Barta's bound for the Heisenberg model on a 14-site fragment of the square lattice

For 14 spins 1/2, H = Σ Sᵢ·Sⱼ over 19 bonds: the path 2–3–…–6, the path 7–8–…–11, 1–4, 2–7, 3–8, 4–9, 5–10, 6–11, 8–12, 9–13, 10–14, 12–13, 13–14. Bound the lowest energy E with total Sᶻ = 1, and the step from E to the lowest energy with Sᶻ = 2.

Bounds are rounded outwards (lower ones down, upper ones up) unless marked “about”. Errors and the step's range come from the printed bounds.

Rotating the sublattice {2,4,6,8,10,13} by π about z (Marshall) makes every exchange element −1/2, so E ≥ min Hψ/ψ for any ψ > 0 on the 3003 configurations with 6 spins down. By Lieb–Mattis the ground state has spin (8 − 6)/2 = 1, so E is its energy. If a counts antiparallel bonds, ψ = 1 has Hψ/ψ = 4.75 − a. As a is at most 19 and averages 19×2×6×8/(14×13) = 912/91, −14.25 ≤ E ≤ −5.271.

Take ψ = tᵃ with t = 1.28. Exchanging an antiparallel bond's spins adds −½t^(the change in a) to the diagonal energy. The worst configuration at each a:
a | configurations | down spins of the worst | Hψ/ψ
19 | 1 | {2,4,6,8,10,13} | −4.75 − ½(2t⁻² + 5t⁻³ + 4t⁻⁴ + 5t⁻⁵ + 3t⁻⁶) ≥ −8.367
17 | 2 | {4,6,7,8,10,13} | −3.75 − ½(t² + t⁻¹ + 2t⁻² + 5t⁻³ + 3t⁻⁴ + 3t⁻⁵ + 2t⁻⁶) ≥ −7.985
16 | 13 | {3,4,6,7,10,13} | −3.25 − ½(t + 1 + 3t⁻¹ + 3t⁻² + 4t⁻³ + 3t⁻⁴ + t⁻⁵) ≥ −8.136
15 | 33 | {1,2,5,8,10,13} | −2.75 − ½(3t + 1 + t⁻¹ + 3t⁻² + 4t⁻³ + 3t⁻⁴) ≥ −7.989
14 | 90 | {2,4,6,9,10,12} | −2.25 − ½(t² + t + 3 + 4t⁻¹ + 2t⁻² + 3t⁻³) ≥ −8.098
13 | 184 | {2,4,6,8,9,13} | −1.75 − ½(t⁶ + t + 1 + 4t⁻¹ + 3t⁻² + 3t⁻³) ≥ −8.283
12 | 326 | {2,4,9,10,11,12} | −1.25 − ½(3t² + 2t + 2 + 5t⁻¹) ≥ −7.941
11 | 525 | {4,6,7,8,9,13} | −0.75 − ½(t⁶ + t² + 2t + 2 + 5t⁻¹) ≥ −8.002
10 | 612 | {3,4,6,8,9,13} | −0.25 − ½(t⁶ + t³ + t² + 3t + 2 + 2t⁻¹) ≥ −8.019
9 | 554 | {4,5,7,8,9,10} | 0.25 − ½(t⁵ + t³ + 4t² + 3t) ≥ −7.714
8 | 394 | {3,4,5,8,9,10} | 0.75 − ½(t⁵ + 3t³ + 4t²) ≥ −7.391
7 | 165 | {1,6,7,8,11,12} | 1.25 − ½(2t⁴ + 4t³ + t²) ≥ −6.448
6 | 74 | {3,4,8,9,12,13} | 1.75 − ½(t⁶ + t⁴ + 3t³ + t) ≥ −5.577
5 | 24 | {1…6} | 2.25 − ½(t⁶ + 2t⁵ + 2t²) ≥ −5.024
4 | 6 | {1,2,3,7,8,12} | 2.75 − ½(t⁶ + 2t³ + t) ≥ −2.187
So E ≥ −8.367. Raising t worsens the row a = 13, and lowering it a = 19. Numerically, those values of a hold 12% and 18% of the true state's weight.

For comparison, H is the sum of the stars of 2, 3 and 4 bonds around {2,4,6,8,10,13}, with the minima −(2 + 2)/4, −(3 + 2)/4 and −(4 + 2)/4, so E ≥ −2×1 − 1.25 − 3×1.5 = −7.75.

The eigenvector certifies −7.26250 ≤ E ≤ −7.26249. Barta's and Rayleigh's bounds, each optimized, with parameters counted after symmetry and errors relative to that upper end:
  tᵃ (1 parameter): −8.315 (14%) and −6.768 (6.8%)
  a factor per bond and site (19 parameters, 0.1 s): −7.721 (6.3%) and −7.026 (3.3%)
  + pairs at distance 2 (35 parameters, 0.5 s): −7.604 (4.7%) and −7.183 (1.1%)
  + all pairs (50 parameters, 0.7 s): −7.512 (3.4%) and −7.213 (0.68%)
Rayleigh's best t is about 1.424, and at its unrounded value Barta's bound is about −10.7.

With 5 spins down, such functions give [−6.625, −6.289]. So by them alone the step lies between −6.625 + 7.213 = 0.588 and −6.289 + 7.512 = 1.223. That sector's eigenvector certifies [−6.32376, −6.32375], and the two eigenvectors narrow the difference to [0.93873, 0.93875].